The Neumann gap of a polyomino of 15 squares

· · · · A · ·
B · C · D · ·
E F G H I · ·
J K · · L M N
· · · · O · ·

With ∂ψ/∂n = 0 on the boundary of these 15 unit squares, the continuum −∇² has λ₁ = 0. Bound λ₂. Does the Payne–Weinberger bound for convex regions survive?

Bounds are rounded outwards (lower ones down, upper ones up). Widths and ratios come from the printed bounds.

Let m be the mean of ψ on a square. Over adjacent pairs, Σ(m − m′)² ≤ ∫|∇ψ|², and the variance within the squares is at most ∫|∇ψ|²/π². Adding the variances between and within them gives 1/λ₂ ≤ 1/a + 1/π², where a is the gap of the squares' graph Laplacian.

Dropping JK leaves a tree. Join every pair of squares by its path. By Cauchy–Schwarz, 15/a is at most the largest total length of the paths through one link.

link | smaller side | sizes | each side's summed distances to it | total length
GH | BCEFGJK | 7, 8 | 12, 18 | 7×8 + 8×12 + 7×18 = 278
HI | ADILMNO | 7, 8 | 11, 19 | 7×8 + 8×11 + 7×19 = 277
FG | BEFJK | 5, 10 | 6, 27 | 5×10 + 10×6 + 5×27 = 245
IL | LMNO | 4, 11 | 4, 30 | 4×11 + 11×4 + 4×30 = 208
EF | BEJ | 3, 12 | 2, 38 | 3×12 + 12×2 + 3×38 = 174
LM | MN | 2, 13 | 1, 42 | 2×13 + 13×1 + 2×42 = 123
DI | AD | 2, 13 | 1, 35 | 2×13 + 13×1 + 2×35 = 109
MN | N | 1, 14 | 0, 55 | 14 + 55 = 69
BE | B | 1, 14 | 0, 51 | 14 + 51 = 65
EJ | J | 1, 14 | 0, 51 | 14 + 51 = 65
AD | A | 1, 14 | 0, 48 | 14 + 48 = 62
LO | O | 1, 14 | 0, 44 | 14 + 44 = 58
FK | K | 1, 14 | 0, 42 | 14 + 42 = 56
CG | C | 1, 14 | 0, 37 | 14 + 37 = 51

So a ≥ 15/278 and λ₂ ≥ 0.0536. The full Laplacian has the diagonal (1, 1, 1, 2, 3, 3, 3, 2, 3, 2, 2, 3, 2, 1, 1). With 0.0817 taken off it, the pivots are 0.918, 0.918, 0.918, 0.829, 1.83, 2.37, 1.41, 1.21, 0.885, 1.16, −0.404, 2.30, 1.48, 0.244, 0.00056. Only K's is negative, so a > 0.0817 and λ₂ ≥ 0.0810. From above, try a bilinear ψ with these corner values:

  ·   ·   ·   · −15 −15   ·   ·
 24  24   8  10 −14 −14   ·   ·
 23  22  12   5 −10 −13   ·   ·
 22  21  16   2 −11 −17 −22 −23
 22  21  20   · −19 −19 −22 −23
  ·   ·   ·   · −20 −20   ·   ·

Summed from A to O, ∫|∇ψ|² = (6 + 16 + 120 + 60 + 12 + 376 + 712 + 1204 + 168 + 6 + 94 + 240 + 106 + 6 + 6)/6 = 522, ∫ψ² = (7572 + 19468 + 2796 + 5880 + 17430 + 11524 + 3100 + 1042 + 5934 + 16644 + 13732 + 9912 + 14452 + 18228 + 13692)/36 = 8967/2 and ∫ψ = −1/2. Without its mean, ψ gives λ₂ ≤ 0.117. On triangles of diameter h, Crouzeix–Raviart elements with Liu's correction, and conforming linear ones, give these lower and upper bounds:

h | edges | lower | upper | width/upper | time
1 | 105 | 0.090 | 0.120 | 25% | 8 ms
1/2 | 390 | 0.097 | 0.110 | 12% | 20 ms
1/4 | 1500 | 0.1009 | 0.1057 | 4.5% | 30 ms
1/8 | 5880 | 0.1023 | 0.1043 | 1.9% | 0.2 s (also bounding λ₃ to λ₆)

The farthest corners are 7 apart across and 3 in height. For a convex region, Payne and Weinberger would give λ₂ ≥ π²/58 = 0.170. Here that is false: it is 1.63 times the upper bound 0.1043, and the bilinear trial state already refutes it.